Magnetization steps of spins 1/2 on a ring of 18 with third-neighbour bonds

All 18 sites have spin s = 1/2. H = Σ J Sᵢ·Sⱼ over 36 bonds:
J = 1 on the path 1–2–…–18, 1–4, 1–16, 1–18, 2–5, 2–17, 3–6, 3–18, 4–7, 5–8, 6–9, 7–10, 8–11, 9–12, 10–13, 11–14, 12–15, 13–16, 14–17, 15–18
Bound the lowest energy E(S) of each total spin. With M the total Sᶻ, which M are provably the ground state's in H − hM?

Bounds on E(S) are rounded outwards (lower ones down, upper ones up). Gaps, steps and percentages come from the printed numbers.

The polarized state has E(9) = 36×0.25 = 9. A magnon Σ uᵢS⁻ᵢ lowers this by ε if εuᵢ = Σⱼ J sⱼ(uᵢ − uⱼ). Here Σⱼ J sⱼ is 2 on every site, which leads to ε(ε − 3/2)²(ε − 5/2)²(ε − 4)(ε³ − (9/2)ε² + 6ε − 17/8)²(ε³ − (15/2)ε² + 18ε − 111/8)² = 0. The largest ε is 4. Magnons are bosons whose hard cores and SᶻSᶻ repulsion (J > 0) only raise the energy, so E(9 − k) ≥ 9 − 4k, and ε is the saturation field. A mode with this ε has u = 1 on {1,3,5,7,9,11,13,15,17} and −1 on {2,4,6,8,10,12,14,16,18}.

For S = 3, split H − 2M into solvable pieces and their symmetry images, whose minima add up to a lower bound. S(A) sums the spins on the sites A, and a ⊗ b → c gives the sizes of two spins and of their sum. M′ is a piece's own M:
  0.5 S(1,3)·S(4,18) − 0.5M′ is least at 1 ⊗ 1 → 0: 0.5×(−2) − 0.5×0 = −1 [18 images]
Bonds in several pieces get their full J: 2×0.5 = 1 on 1–2, 1–4 (and bonds equivalent by symmetry). The pieces' fields total 4×0.5 = 2 on every site. The sum is −18×1 = −18, so at M = S, E(S) ≥ −18 + 2S.

A moment bound minimizes ⟨H⟩ requiring only ⟨O†O⟩ ≥ 0 for spin polynomials O of a given degree (at degree 3, scalars and vectors on connected sites), and that S² acts as S(S+1) in the moments used. From degree 2 it also uses two facts about a sector's lowest state: ⟨[H, Sᵢ·Sⱼ×Sₖ]⟩ = 0, and ⟨[O, [H, O]]⟩ ≥ 0 for O = Σ c Sᵢ·Sⱼ. At S = 3 the sizes are 9 (<0.1 s), 317 (0.8 s) and 1775 (9 s) moments. Certified bounds on E(S), with the pieces retuned for each S:
S | multiplets | magnons ≥ | pieces ≥ | degree 1 ≥ | degree 2 ≥ | degree 3 ≥ | trial ≤
8 | 17 | 5.000 | 5.000 | −11.001 | 4.999 | 4.999 | 5.000
7 | 135 | 1.000 | 1.000 | −14.556 | 1.184 | 1.239 | 1.265
6 | 663 | −3.000 | −3.000 | −17.667 | −2.257 | −2.134 | −2.079
5 | 2244 | −7.000 | −7.000 | −20.334 | −5.229 | −5.075 | −5.000
4 | 5508 | −11.000 | −9.875 | −22.556 | −7.719 | −7.571 | −7.483
3 | 9996 | −15.000 | −12.000 | −24.334 | −9.723 | −9.604 | −9.507
2 | 13,260 | −19.000 | −13.500 | −25.667 | −11.234 | −11.151 | −11.053
1 | 11,934 | −23.000 | −13.500 | −26.556 | −12.242 | −12.182 | −12.108
0 | 4862 | −27.000 | −13.500 | −27.001 | −12.724 | −12.663 | −12.630

Relative to the spectrum's width, about 9 + 12.63 = 21.63, the worst gaps to the trial energies are 66% for magnons (at S = 0), 12% for pieces (at S = 3), 74% for degree 1 (at S = 8), 1.1% for degree 2 (at S = 4) and 0.45% for degree 3 (at S = 2).

M = S is lowest wherever its trial energy − hS is below the lower bound − hS′ of every other spin S′. That proves these steps below saturation:
  M = 0 between h = 0 and −12.182 + 12.63 = 0.448
  M = 1 between h = −12.108 + 12.663 = 0.555 and −11.151 + 12.108 = 0.957
  M = 2 between h = −11.053 + 12.182 = 1.129 and −9.604 + 11.053 = 1.449
  M = 3 between h = −9.507 + 11.151 = 1.644 and −7.571 + 9.507 = 1.936
  M = 4 between h = −7.483 + 9.604 = 2.121 and −5.075 + 7.483 = 2.408
  M = 5 between h = −5 + 7.571 = 2.571 and −2.134 + 5 = 2.866
  M = 6 between h = −2.079 + 5.075 = 2.996 and 1.239 + 2.079 = 3.318
  M = 7 between h = 1.265 + 2.134 = 3.399 and 5 − 1.265 = 3.735
  M = 8 between h = 5 − 1.239 = 3.761 and 9 − 5 = 4
The widest of these, at M = 0, spans 11% of the saturation field. The graph is bipartite, so Lieb–Mattis gives S = 0 at h = 0 without any numerics.